Two-electron density-matrix bounds for H₂BSiH₂ with B–Si at 2.3 Å, (3e, 4o)

The model geometry is planar C2v, with these bond lengths in Å: B–Si 1.93; B–H1, B–H2 1.20; Si–H3, Si–H4 1.49. Angles: H1–B–Si 120°, H3–Si–B 125°. From there B–Si is set to 2.3 Å, the pieces moving rigidly. H is the Coulomb Hamiltonian of 3 electrons in the 4 natural orbitals of a ²B₁ CASSCF/cc-pVDZ solution, with 10 inner orbitals (6 a₁, 1 b₁, 3 b₂) kept full. This finite model is defined by its integrals in double precision, and its lower bounds say nothing about the continuum.

Orbitals (C2v labels; main atomic weights):
1 (a₁): σ(B–Si); Si 3p 35%, B 2p 33%, Si 3s 16%
2 (b₁): π(B–Si); Si 3p 85%, B 2p 14%
3 (a₁): σ*(B–Si); B 2p 33%, Si 3s 24%, Si 3p 17%
4 (b₁): π*(B–Si); B 2p 74%, Si 3p 14%, non-valence 12%

The determinant Φ with occupations |2100⟩ and unpaired spins up lies at −315.8478 hartree. E is H's lowest doublet eigenvalue, in millihartree (mEh) from there, and −E will be called the correlation energy. How closely does each positivity condition bound E, and what does it forbid?

Energy bounds are rounded outwards (lower ones down, upper ones up). The gaps and percentages that follow come from the printed numbers, and are rounded up where marked ≤ and down where marked ≥.

⟨H⟩ is linear in the one- and two-electron density matrices (the moments), so its minimum under conditions that every state obeys is a lower bound, here certified in interval arithmetic. The minimizing moments are called the optimum. With annihilators a, occupations n = a†a and their total N, ⟨B†B⟩ ≥ 0 for any linear combination B of monomials aa (D), a†a† (Q) or a†a (G). For aaa (T1), the three-electron terms cancel in ⟨B†B + BB†⟩ ≥ 0. With S_z = S = 1/2, the sum rules are ⟨X(N↑ − 2)⟩ = ⟨X(N↓ − 1)⟩ = ⟨XS₊⟩ = 0 for X = 1 or a†a. They fix 1 ↑↑, 2 ↑↓ and 0 ↓↓ electron pairs, and 1, 6 and 3 hole pairs. The 110 distinct moments fill blocks of these sizes.
operators | A₁ | B₁
D, Q, ΔS_z = 0 | 8 | 8
D, Q, ΔS_z = ±1 | 2 | 4
G, ΔS_z = 0 | 16 | 16
G, ΔS_z = ±1 | 8 | 8
T1, ΔS_z = ±1/2 | 12 | 12
T1, ΔS_z = ±3/2 | 2 | 2

H couples Φ by V = 108 mEh to a function with occupations |0120⟩ that lies Δ = 831 above it, so those two alone reach about Δ/2 − √(V² + Δ²/4) = −14. Full CI (10 ²B₁ functions) gives a state Ψ with the leading weights |2100⟩ 0.970, |0120⟩ 0.014, |1011⟩ 0.0090, |1110⟩ 0.0050, |0102⟩ 0.0012, |0201⟩ 0.00043 and occupations 1.954, 0.991, 0.043, 0.012. Ψ proves E ≤ −23.8704 and is numerically exact, so a lower bound's gap to that is its own slack. Among cheaper upper bounds, CISD (9 functions) gives −23.63, with excitations counted by orbital occupations.

In the ladder, Pauli caps each spin orbital at one electron. An eigenvalue is the least value of a condition's mean square over B with coefficients of norm 1, and the last column has those below −10⁻⁵ of the next two conditions, at each optimum.
conditions | E ≥ | gap | gap over −E | seconds | eigenvalues
D | −57.2 | 33.3296 | 140% | 0.01 | Q −0.23, G −0.30
D+Pauli | −57.2 | 33.3296 | 140% | 0.01 | Q −0.23, G −0.30
DQ | −46.0 | 22.1296 | 93% | 0.01 | G −0.10, T1 −0.10
DG | −24.078 | 0.2076 | 0.87% | 0.02 | T1 −0.00053
DQG | −24.078 | 0.2076 | 0.87% | 0.03 | T1 −0.00053
DQG+T1 | −23.8705 | 0.0001 | ≤ 0.00042% | 0.03 | –

The D+Pauli optimum violates Q, for example on orbitals 1 [σ(B–Si)] and 2 [π(B–Si)]. Take B₁ = a†₁↑a†₁↓ and B₂ = a†₂↑a†₂↓.
rounded mean of | Ψ | D+Pauli
B₁†B₁ = (1−n₁↑)(1−n₁↓) = 1 − n₁↑ − n₁↓ + n₁↑n₁↓ | 0.016 | 0.087
B₂†B₂ = (1−n₂↑)(1−n₂↓) = 1 − n₂↑ − n₂↓ + n₂↑n₂↓ | 0.009 | 0.081
B₁†B₂ = a₁↓a₁↑a†₂↑a†₂↓ = a†₂↑a†₂↓a₁↓a₁↑ | 0.000 | −0.272
In the last column the cross term's size exceeds the Cauchy–Schwarz limit √(0.087×0.081) = 0.084. For B = B₁ + B₂, ⟨B†B⟩ = 0.087 + 0.081 − 2×0.272 = −0.376, against 0.025 in Ψ. In all, Q closes 34% of the D+Pauli gap. Imposing this 2×2 block alone gives E ≥ −50.8, or 57% of the gain from Q. All of Q on these 2 orbitals gives E ≥ −50.8, or 57% of that gain.

The DQ optimum violates G, for example on orbitals 1 [σ(B–Si)], 2 [π(B–Si)], 3 [σ*(B–Si)] and 4 [π*(B–Si)]. Take B₁ = a†₃↓a₁↓, B₂ = a†₄↑a₂↑ and B₃ = a†₁↑a₃↑.
rounded mean of | Ψ | DQ
B₁†B₁ = n₁↓(1−n₃↓) = n₁↓ − n₁↓n₃↓ | 0.973 | 0.956
B₂†B₂ = n₂↑(1−n₄↑) = n₂↑ − n₂↑n₄↑ | 0.986 | 0.952
B₃†B₃ = (1−n₁↑)n₃↑ = n₃↑ − n₁↑n₃↑ | 0.018 | 0.041
B₁†B₂ = a†₁↓a₃↓a†₄↑a₂↑ = −a†₁↓a†₄↑a₃↓a₂↑ | 0.007 | 0.002
B₁†B₃ = a†₁↓a₃↓a†₁↑a₃↑ = a†₁↑a†₁↓a₃↓a₃↑ | −0.118 | −0.196
B₂†B₃ = a†₂↑a₄↑a†₁↑a₃↑ = a†₁↑a†₂↑a₄↑a₃↑ | −0.053 | −0.197
For B = B₁ + B₂ + 4B₃, the last column gives ⟨B†B⟩ = 0.956 + 0.952 + 16×0.041 + 2×0.002 − 8×0.196 − 8×0.197 = −0.576, against 0.893 in Ψ. In all, G closes 99.1% of the DQ gap. Imposing this 3×3 block alone gives E ≥ −36.80, or 42% of the gain from G.

Q adds next to nothing to DG.

The DQG optimum violates T1, for example on orbitals 1 [σ(B–Si)], 2 [π(B–Si)], 3 [σ*(B–Si)] and 4 [π*(B–Si)]. Take B₁ = a₄↑a₃↓a₃↑, B₂ = a₃↑a₂↑a₁↓ and B₃ = a₃↓a₂↑a₁↑ (braces are anticommutators).
rounded mean of | Ψ | DQG
{B₁†, B₁} = n₃↑n₃↓n₄↑ + (1−n₃↑)(1−n₃↓)(1−n₄↑) = 1 − n₃↑ − n₃↓ − n₄↑ + n₃↑n₃↓ + n₃↑n₄↑ + n₃↓n₄↑ | 0.97000 | 0.96959
{B₂†, B₂} = n₁↓n₂↑n₃↑ + (1−n₁↓)(1−n₂↑)(1−n₃↑) | 0.00636 | 0.00657
{B₃†, B₃} = n₁↑n₂↑n₃↓ + (1−n₁↑)(1−n₂↑)(1−n₃↓) | 0.00383 | 0.00393
{B₁†, B₂} = [n₃↑ + (1−n₃↑)]a†₃↓a†₄↑a₂↑a₁↓ = a†₃↓a†₄↑a₂↑a₁↓ | −0.07409 | −0.07659
{B₁†, B₃} = −[n₃↓ + (1−n₃↓)]a†₃↑a†₄↑a₂↑a₁↑ = −a†₃↑a†₄↑a₂↑a₁↑ | 0.05273 | 0.05566
{B₂†, B₃} = [n₂↑ + (1−n₂↑)]a†₁↓a†₃↑a₃↓a₁↑ = a†₁↓a†₃↑a₃↓a₁↑ | −0.00321 | −0.00337
For B = B₁ + 7B₂ − 6B₃, the last column gives ⟨B†B + BB†⟩ = 0.96959 + 49×0.00657 + 36×0.00393 − 14×0.07659 − 12×0.05566 + 84×0.00337 = −0.02410, against 0.01914 in Ψ. In all, T1 closes 99.95% of the DQG gap. Imposing this 3×3 block alone gives E ≥ −23.9476, or 63% of the gain from T1.

The optima's moments, here and above, are uncertified. In this selection, n with no arrow counts both spins, and S is an orbital's spin.
rounded mean of | Ψ | DQG+T1 | DQG | DQ
n₁ | 1.954 | 1.954 | 1.953 | 1.915
n₂ | 0.991 | 0.991 | 0.991 | 0.955
n₃ | 0.043 | 0.043 | 0.044 | 0.081
n₄ | 0.012 | 0.012 | 0.013 | 0.049
a†₃↑a†₃↓a₁↓a₁↑ | −0.118 | −0.118 | −0.120 | −0.196
a†₄↑a†₄↓a₁↓a₁↑ | −0.034 | −0.034 | −0.034 | −0.033
a†₄↑a†₄↓a₃↓a₃↑ | 0.004 | 0.004 | 0.004 | 0.007
S₁·S₃ | −0.005 | −0.005 | −0.005 | 0.000

So −23.8705 ≤ E ≤ −23.8704. CISD provably holds at least 23.63/24.078 ≥ 98.1% of the correlation energy by DQG, and 23.63/23.8705 ≥ 98.9% by DQG+T1.